Slowest relaxation of recombination at two loci

N particles react by
A + E ⇌ B + D, k = 2 forward, 6 back
A + F ⇌ C + D, k = 3 forward, 6 back
B + F ⇌ C + E, k = 6 forward, 4 back
at rates k·nn′/N, or k·n(n − 1)/N for like reactants. Bound the master equation's least nonzero decay rate Δ, over all compositions, as N → ∞.

Write dp/dt = −Hp/N. Detailed balance holds at A:B:C:D:E:F = 3:1:3:1:1:2, so H is similar to a sum of positive terms hᵢⱼ, one for each pair of particles. It conserves n(B) + n(C) − n(D), n(B) + n(E) and n(C) + n(F). Two particles: H = [[2,−6], [−2,6]] on AE,BD; H = [[3,−6], [−3,6]] on AF,CD; H = [[6,−4], [−6,4]] on BF,CE; and H = 0 on any other pair. So a pair term has norm 10.

Upper bounds. The fractions obey a′ = −2ae − 3af + 6bd + 6cd, b′ = 2ae − 6bd − 6bf + 4ce, c′ = 3af + 6bf − 6cd − 4ce, d′ = 2ae + 3af − 6bd − 6cd, e′ = −2ae + 6bd + 6bf − 4ce, f′ = −3af − 6bf + 6cd + 4ce. Near an equilibrium, linear observables are eigenfunctions up to an error of order 1/√N, so each nonzero eigenvalue x of the linearized dynamics is at least Δ. Among the species present, its matrix is minus the Jacobian. For absent species it is instead minus the rate matrix of one such particle in that background, which counts as lost when a reaction leaves two of them. A search for equilibria with low x gave these examples. By composition A:B:C:D:E:F,
1:0:0:0:0:0 has [[0,0,0,0,0,0], [0,0,0,0,0,0], [0,0,0,0,0,0], [0,0,0,0,0,0], [0,0,0,0,2,0], [0,0,0,0,0,3]], x⁴(x − 2)(x − 3) = 0, so Δ ≤ 2.
0:0:0:0:1:0 has [[2,0,0,0,0,0], [0,0,0,0,0,0], [0,0,4,0,0,0], [0,0,0,0,0,0], [0,0,0,0,0,0], [0,0,0,0,0,0]], x⁴(x − 2)(x − 4) = 0, so Δ ≤ 2.
18:1:0:0:0:0 has [[0,0,0,0,0,0], [0,0,0,0,0,0], [0,0,0,0,0,0], [0,0,0,6,−36,0], [0,0,0,−6,36,0], [0,0,0,0,0,60]]/19, x⁴(19x − 42)(19x − 60) = 0, so Δ ≤ 42/19.
6:0:1:0:0:0 has [[0,0,0,0,0,0], [0,0,0,0,0,0], [0,0,0,0,0,0], [0,0,0,6,0,−18], [0,0,0,0,16,0], [0,0,0,−6,0,18]]/7, x⁴(7x − 16)(7x − 24) = 0, so Δ ≤ 16/7.
18:0:0:1:0:0 has [[0,0,0,0,0,0], [0,6,0,0,−36,0], [0,0,6,0,0,−54], [0,0,0,0,0,0], [0,−6,0,0,36,0], [0,0,−6,0,0,54]]/19, x⁴(19x − 42)(19x − 60) = 0, so Δ ≤ 42/19.
0:0:0:0:3:1 has [[9,0,0,0,0,0], [0,6,−12,0,0,0], [0,−6,12,0,0,0], [0,0,0,0,0,0], [0,0,0,0,0,0], [0,0,0,0,0,0]]/4, x⁴(4x − 9)(2x − 9) = 0, so Δ ≤ 9/4.

Lower bounds. H² sums products of pair terms that coincide (≥ 0), share one particle (T) or are disjoint (R ≥ 0). If T + tR ≥ κH for n particles and some fixed t, averaging over the n-subsets of N particles gives T + tR(n − 3)/(N − 3) ≥ κH(N − 2)/(n − 2). For large N the left side is at most H², so Δ ≥ κ/(n − 2). For n = 3, κ is the least generalized eigenvalue away from the zero mode. On the classes of connected states on which H acts, leaving out repeated spectra:
AAE,ABD: H = [[4,−6], [−4,6]], T = [[8,−12], [−8,12]], κ = 2
AAF,ACD: H = [[6,−6], [−6,6]], T = [[18,−18], [−18,18]], κ = 3
ABE,BBD: H = [[2,−12], [−2,12]], T = [[12,−72], [−12,72]], κ = 6
ABF,ACE,BCD: H = [[9,−4,−6], [−6,6,−6], [−3,−2,12]], T = [[36,−8,−48], [−12,16,−24], [−24,−8,72]], 5κ² − 44κ + 80 = 0, κ = (22 − 2√21)/5
AEF,BDF,CDE: H = [[5,−6,−6], [−2,12,−4], [−3,−6,10]], T = [[12,−18,−12], [−6,72,−36], [−6,−54,48]], 4κ² − 36κ + 63 = 0, κ = (9 − 3√2)/2
BCF,CCE: H = [[6,−8], [−6,8]], T = [[24,−32], [−24,32]], κ = 4
So Δ ≥ 2.

Lower bounds on Δ as n grows. Knabe's version uses only the n-particle gap ε and the pair term's norm, and the other columns are κ/(n − 2):
n | largest matrix | gap ε of H ≥ | Knabe (ε − 10)/(n − 2) | t = 0 | t = 1 | t = 100 | seconds
3 | 3 | 10 | none | 2 | 2 | 2 | 0.1
4 | 4 | 12 | 1 | 2 | 2 | 2 | 0.3
5 | 5 | 14 | 4/3 | 2 | 2 | 2 | 0.5
7 | 8 | 18 | 8/5 | 2 | 2 | 2 | 1
10 | 14 | 24 | 7/4 | 2 | 2 | 2 | 4

So Δ = 2 exactly. A worst state (uncertified) at n = 10, t = 100 has mean composition 87:3:≈0:3:7:≈0%, against 100:0:0:0:0:0% for the nearest tied best equilibrium above.